A one-dimensional cluster A₂B₂ with contact forces

The real line holds two bosons A of mass 1 and two bosons B of mass 1. H = Σpᵢ²/2mᵢ + Σgᵢⱼδ(xᵢ − xⱼ) over six pairs (ħ = 1), where g(AA) = −3, g(AB) = −1 and g(BB) = −1. Is A₂B₂ stable, and where is the bottom E of its spectrum?

Decimal bounds, including those on the margin of stability, are rounded outwards (lower ones down, upper ones up). Percentages come from the printed bounds.

A pair of reduced mass μ has the cusp exp(−κ|x|), with κ = −μg: κ(AA) = 3 × 1/2 = 3/2, κ(AB) = 1 × 1/2 = 1/2 and κ(BB) = 1 × 1/2 = 1/2. So A₂ is bound at −½ × 3/2 × 3 = −9/4, AB is bound at −½ × 1/2 × 1 = −1/4 and B₂ is bound at −½ × 1/2 × 1 = −1/4.

Hall–Post: the internal kinetic energy is the sum of the pairs' relative ones with weights (mᵢ + mⱼ)/4, and each weight divides that pair's energy. That gives E ≥ −(9/4)/(1/2) − 4 × (1/4)/(1/2) − (1/4)/(1/2) = −7.

Barta: E is at least the least Hψ/ψ of any positive ψ. The product ψ of the six cusps cancels every δ, and decays in each gap at the rate a = Σκ of the pairs spanning it. With vᵢ = −∂ᵢ ln ψ/mᵢ, the four orderings up to reflection have
ordering | a | v | Hψ/ψ = −Σ½mv² | probability
AABB | 5/2, 2, 3/2 | −5/2, 1/2, 1/2, 3/2 | −25/8 − 1/8 − 1/8 − 9/8 = −9/2 | 45/109
ABAB | 5/2, 3, 3/2 | −5/2, −1/2, 3/2, 3/2 | −25/8 − 1/8 − 9/8 − 9/8 = −11/2 | 30/109
ABBA | 5/2, 3, 5/2 | −5/2, −1/2, 1/2, 5/2 | −25/8 − 1/8 − 1/8 − 25/8 = −13/2 | 9/109
BAAB | 3/2, 3, 3/2 | −3/2, −3/2, 3/2, 3/2 | −9/8 − 9/8 − 9/8 − 9/8 = −9/2 | 25/109
The least value, in ABBA, proves E ≥ −13/2 = −6.5000. The probabilities go as 1/Πa, halved for ABBA and BAAB with no separate mirror image, and averaging gives E ≤ −1077/218 ≤ −4.9403.

The v need not be a gradient. Squaring ∂ᵢ + mᵢvᵢ proves E ≥ −max Σ½mv² whenever the separation speeds of two neighbours, before and after their exchange, add up to at least −2g: 6 for AA, 2 for AB and 2 for BB. The optimum rounds to this, with v reversed and negated in mirror images.
ordering | v | Σ½mv²
AABB | −2.62, 0.38, 0.61, 1.61 | 4.9865
ABAB | −2.36, −0.51, 1.26, 1.59 | 4.9727
ABBA | −2.17, −0.5, 0.5, 2.17 | 4.9589
BAAB | −1.65, −1.5, 1.5, 1.65 | 4.9725
In AABB, for instance, AA has 2 × 3 = 6, AB has 0.23 + 1.77 = 2 with ABAB and BB has 2 × 1 = 2. Hence E ≥ −4.9865.

For an upper bound, let the rate in a gap depend freely on the two groups that it separates: a = 2.5 for A–AB₂, 1.6 for B–A₂B, 2.1 for A₂–B₂ and 3 for AB–AB.
ordering | probability | v | Σ½mv² | contacts Σga
AABB | 0.4047 | −2.5, 0.4, 0.5, 1.6 | 4.610 | −7.5 − 2.1 − 1.6 = −11.2
ABAB | 0.2833 | −2.5, −0.5, 1.4, 1.6 | 5.510 | −2.5 − 3 − 1.6 = −7.1
ABBA | 0.0907 | −2.5, −0.5, 0.5, 2.5 | 6.500 | −2.5 − 3 − 2.5 = −8
BAAB | 0.2213 | −1.6, −1.4, 1.4, 1.6 | 4.520 | −1.6 − 9 − 1.6 = −12.2
The unrounded entries give E ≤ −4.9533, and sums of 3, 8 and 24 such functions, with identical particles told apart and then symmetrized, give −4.9588, −4.9637 and −4.9646 (0.60 s).

Against E ≤ −4.9646, relative gaps are 41% for Hall–Post, 31% for Barta and 0.24% for the unrounded v, whose bound is −4.9764 (6 ms). Uncertified, the optimum's multipliers (and the trial state) give probability 0.382 (0.390) to AABB, 0.297 (0.289) to ABAB and 0.212 (0.220) to BAAB, the trial state's three likeliest orderings, while ⟨δ⟩ is 1.67 (1.66) for AA, 1.01 (1.01) for AB and 0.91 (0.91) for BB.

The same bound on the fragments gives thresholds of at least −3.2198 for B + A₂B, −5/2 for A₂ + B₂, −1 for A + AB₂ and −1/2 for AB + AB. So A₂B₂ is stable, by at least 1.7448, or about 35% of |E|.